A dilute three-dimensional Bose gas with two repulsive steps

Spinless bosons fill space, with ħ = mass = 1 and a pair potential v(r) that is 16 up to r = 0.3, 9 up to r = 1 and 0 beyond. We bound the ground-state energy per particle, e, in the thermodynamic limit, at the densities n = 0.00001, n = 10⁻⁸, n = 2×10⁻⁹ and n = 5×10⁻¹⁹.

Bounds on e are rounded outwards (lower ones down, upper ones up), and the gaps between them come from the printed numbers. Each k² is rounded down.

Solve ∇²f = vf outwards, with sinh(κr)/r and cosh(κr)/r, κ = √v: κ = 4 gives f′/f = 1.465 at r = 0.3 and κ = 3 gives f′/f = 2.021 at r = 1. Matching 1 − a/r gives the scattering length a = 2.021/3.021 = 0.6690. Energies marked * are in units of the dilute limit, 2πna. The mean field would give e* ≤ 4.579.

Dyson's lemma. If −∇²f + vf = k²f has f > 0 and f′ ≥ 0 up to R, then integrating along rays in the other particles' Voronoi cells gives H ≥ k²X/2, where X counts the particles with a neighbour within R. The others form a packing, so their share is at most √2/(nR³) (Hales), and e ≥ k²(1 − share)/2.

From above, take such an f with f′(b) just above 0, scaled to 1 from b on. Its product over pairs has e = (n/2)∫g(v − ½∇²ln f) (Jackson–Feenberg). The bracket is nonnegative, and as f ≤ 1 the pair distribution obeys g ≤ f²/(1 − h)², with h = n∫(1 − f²). So e ≤ e₂/(1 − h)², where e₂ = (n/2)∫(f′² + vf²).

Quantity | n = 0.00001 | n = 10⁻⁸ | n = 2×10⁻⁹ | n = 5×10⁻¹⁹
na³ | 2.99×10⁻⁶ | 2.99×10⁻⁹ | 5.99×10⁻¹⁰ | 1.50×10⁻¹⁹
R | 66 | 640 | 1100 | 1.9×10⁶
k² | 0.0000071 | 7.67×10⁻⁹ | 1.5×10⁻⁹ | 2.92×10⁻¹⁹
packed share | 0.492 | 0.539 | 0.531 | 0.412
e* ≥ | 0.0429 | 0.0420 | 0.0418 | 0.0408
b | 20 | 200 | 400 | 600000
h | 0.00685 | 0.000674 | 0.000539 | 3.03×10⁻⁷
e₂* | 1.0415 | 1.0040 | 1.0020 | 1.0000
e* ≤ | 1.0560 | 1.0054 | 1.0031 | 1.0001

Cells (Lieb–Yngvason). In Neumann cells of side ℓ, keep a share η of the kinetic energy, with gap Δ = ηπ²/(2ℓ²), and turn the rest into UX, with U = (1 − η)k²/2. In the constant state |0⟩ of p particles, let q be the chance that a pair is within R, and q₀ ≤ 1 its value without walls. Then ⟨X⟩ ≥ x = p(q/q₀)(1 − (1 − q₀)^(p−1)), and counting pairs gives ⟨X²⟩/⟨X⟩ ≤ w = min(p, p(p − 1)q[2 + (p − 2)(4q₀ + (p − 3)q)]/x). Since X ≥ X|0⟩⟨0|X/⟨X⟩, the cell's energy Eₚ is at least the smaller root of E² − (Δ + Uw)E + ΔUx, and E₁ = 0. If Eₚ ≥ μp − c up to a p at which Eₚ ≥ μp, superadditivity extends that to all p, and e ≥ μ − c/(nℓ³). The tables show a few p, and their x, w and Eₚ* use unrounded inputs.

n = 0.00001: ℓ = 67, R = 22, k² = 0.000199 and η = 0.41 give Δ* = 10.7, U* = 1.40 and q = 0.09941. Take μ* = 0.3640.
p | 2 | 6 | 10
x | 0.1988 | 2.220 | 5.123
w | 2.000 | 6.000 | 10.00
Eₚ* | 0.2240 | 1.936 | 3.646
Eₚ* − μ*p | −0.504 | −0.248 | 0.006
The worst of all p ≤ 10 is p = 2, so e* ≥ 0.3640 − 0.504/3.00763, which certifies 0.196.

n = 10⁻⁸: ℓ = 840, R = 160, k² = 4.93×10⁻⁷ and η = 0.25 give Δ* = 41.6, U* = 4.40 and q = 0.02314. Take μ* = 0.72325.
p | 2 | 5 | 11 | 16
x | 0.04628 | 0.4430 | 2.238 | 4.557
w | 2.000 | 2.597 | 5.354 | 9.543
Eₚ* | 0.16857 | 1.5757 | 7.0475 | 11.583
Eₚ* − μ*p | −1.27793 | −2.04055 | −0.90825 | 0.011
The worst of all p ≤ 16 is p = 5, so e* ≥ 0.72325 − 2.04055/5.92704, which certifies 0.378.

n = 2×10⁻⁹: ℓ = 1500, R = 270, k² = 1.02×10⁻⁷ and η = 0.21 give Δ* = 54.8, U* = 4.79 and q = 0.01978. Take μ* = 0.8291.
p | 2 | 3 | 6 | 13 | 19
x | 0.03956 | 0.1172 | 0.5651 | 2.703 | 5.527
w | 2.000 | 2.124 | 2.760 | 5.994 | 11.06
Eₚ* | 0.1618 | 0.4773 | 2.256 | 9.603 | 15.77
Eₚ* − μ*p | −1.4964 | −2.01 | −2.7186 | −1.1753 | 0.0171
The worst of all p ≤ 19 is p = 6, so e* ≥ 0.8291 − 2.7186/6.75, which certifies 0.426.

n = 5×10⁻¹⁹: ℓ = 5.9×10⁶, R = 240000, k² = 1.45×10⁻¹⁶ and η = 0.034 give Δ* = 2290, U* = 33.3 and q = 0.0002692. Take μ* = 1.737.
p | 2 | 51 | 103 | 263 | 422
x | 0.0005384 | 0.6818 | 2.789 | 17.88 | 45.11
w | 2.000 | 2.707 | 4.902 | 21.33 | 52.86
Eₚ* | 0.01744 | 22.06 | 90.05 | 559.0 | 1213
Eₚ* − μ*p | −3.45656 | −66.527 | −88.861 | 102.169 | 479.986
The worst of all p ≤ 422 is p = 103, so e* ≥ 1.737 − 88.861/102.6895, which certifies 0.871.

Result | n = 0.00001 | n = 10⁻⁸ | n = 2×10⁻⁹ | n = 5×10⁻¹⁹
e* ≥, cells reoptimized for Temple's Ux(Δ − Uw)/(Δ − Ux) | 0.169 | 0.337 | 0.397 | 0.870
best gap/upper bound | 81% | 62% | 58% | 13%